An interlayer exciton

The carriers' planes are d = 0.2 apart, so v = 1/√(r² + 0.04). In excitonic units the relative motion in the continuum plane has H = −½∇² + V, with V = −v. Enclose E, the third level with angular momentum m = 0.

Bounds are rounded outwards (lower ones down, upper ones up), and coefficients so as to lower each tangent and raise the parabola; even an exact value may get a small safety margin. Gaps and percentages come from the printed numbers.

Near 0, v ≈ 5 − 62.5r², and far out v ≈ 1/r − 0.02/r³. Since V ≥ −1/r, the Coulomb level with two nodes, n = 5/2, gives E ≥ −1²/(2·2.5²) = −2/25. V is convex in 1/r, so it lies above its tangent at r = 6.4, −0.0002 − 0.9986/r. Hence E ≥ −0.0002 − 0.9986²/(2·2.5²) ≥ −0.08. V is concave in r², so it lies below the parabola −0.05999 + 0.000032r² that touches at r = 25. Its frequency is ω = √0.000064, so E ≤ −0.05999 + 5ω ≤ −0.01998.

Some values, each from the unrounded v:
r | r·v | V | tangent | parabola
0.3 | 0.832 | −2.77 | −3.33 | −0.0600
1 | 0.981 | −0.981 | −0.999 | −0.0600
3 | 0.998 | −0.333 | −0.333 | −0.0597
6 | 0.999 | −0.167 | −0.167 | −0.0588
8 | 1.00 | −0.125 | −0.125 | −0.0579
10 | 1.00 | −0.100 | −0.100 | −0.0568
20 | 1.00 | −0.0500 | −0.0501 | −0.0472
30 | 1.00 | −0.0333 | −0.0335 | −0.0312
60 | 1.00 | −0.0167 | −0.0168 | 0.0552

Temple's E ≥ ⟨H⟩ − variance/(ρ − ⟨H⟩) needs a floor ρ under all but three levels of m = 0. The tangent at r = 12, with n = 7/2, gives −0.00003 − 0.9996²/(2·3.5²) ≥ −0.04082. That is used as ρ.

Lehmann's and Ritz's bounds from (1 + αr)exp(−αr), with a geometric sequence of α chosen afresh in each row. The moments (uncertified) are Ritz's, and the variance is that of the mixture with the highest Temple bound. Gaps are relative to the binding at the best upper bound.
functions | first α | ratio | ⟨r⟩ | ⟨v⟩ | variance | lower | upper | gap/binding | seconds, given the α
3 | 0.15 | 3 | 14.6 | 0.102 | 6.0e-4 | −0.090 | −0.063 | 0.39 | 0.04
4 | 0.2 | 2 | 13.1 | 0.111 | 3.7e-4 | −0.081 | −0.066 | 0.22 | 0.04
5 | 0.2 | 2 | 13.1 | 0.112 | 1.0e-4 | −0.0704 | −0.0665 | 0.057 | 0.05
7 | 0.2 | 1.5 | 11.0 | 0.131 | 6.9e-5 | −0.0702 | −0.0689 | 0.019 | 0.06
10 | 0.3 | 1.5 | 11.0 | 0.131 | 4.1e-7 | −0.068922 | −0.068906 | 2.3e-4 | 0.07
14 | 0.3 | 1.3 | 11.0 | 0.131 | 1.5e-7 | −0.0689134 | −0.0689105 | 4.2e-5 | 0.1
19 | 0.2 | 1.3 | 11.0 | 0.131 | 9.9e-10 | −0.068911030 | −0.068911001 | 4.2e-7 | 0.1

So −0.068911030 ≤ E ≤ −0.068911001. Half of the variance comes from r < 1.4 with three functions, and from r < 23 with 19. Relative to the binding energy, the earlier lower bounds fall short of the best upper one by 16% (Coulomb) and 16% (tangent).

Varying d:
d | tangent | parabola | lower | upper
0.07 | −0.0801 | −0.01998 | −0.074475 | −0.074467
0.14 | −0.08 | −0.01998 | −0.071117 | −0.071114
0.2 | −0.08 | −0.01998 | −0.068912 | −0.068911
0.28 | −0.0799 | −0.01998 | −0.066522 | −0.066519
0.56 | −0.0795 | −0.01998 | −0.060646 | −0.060644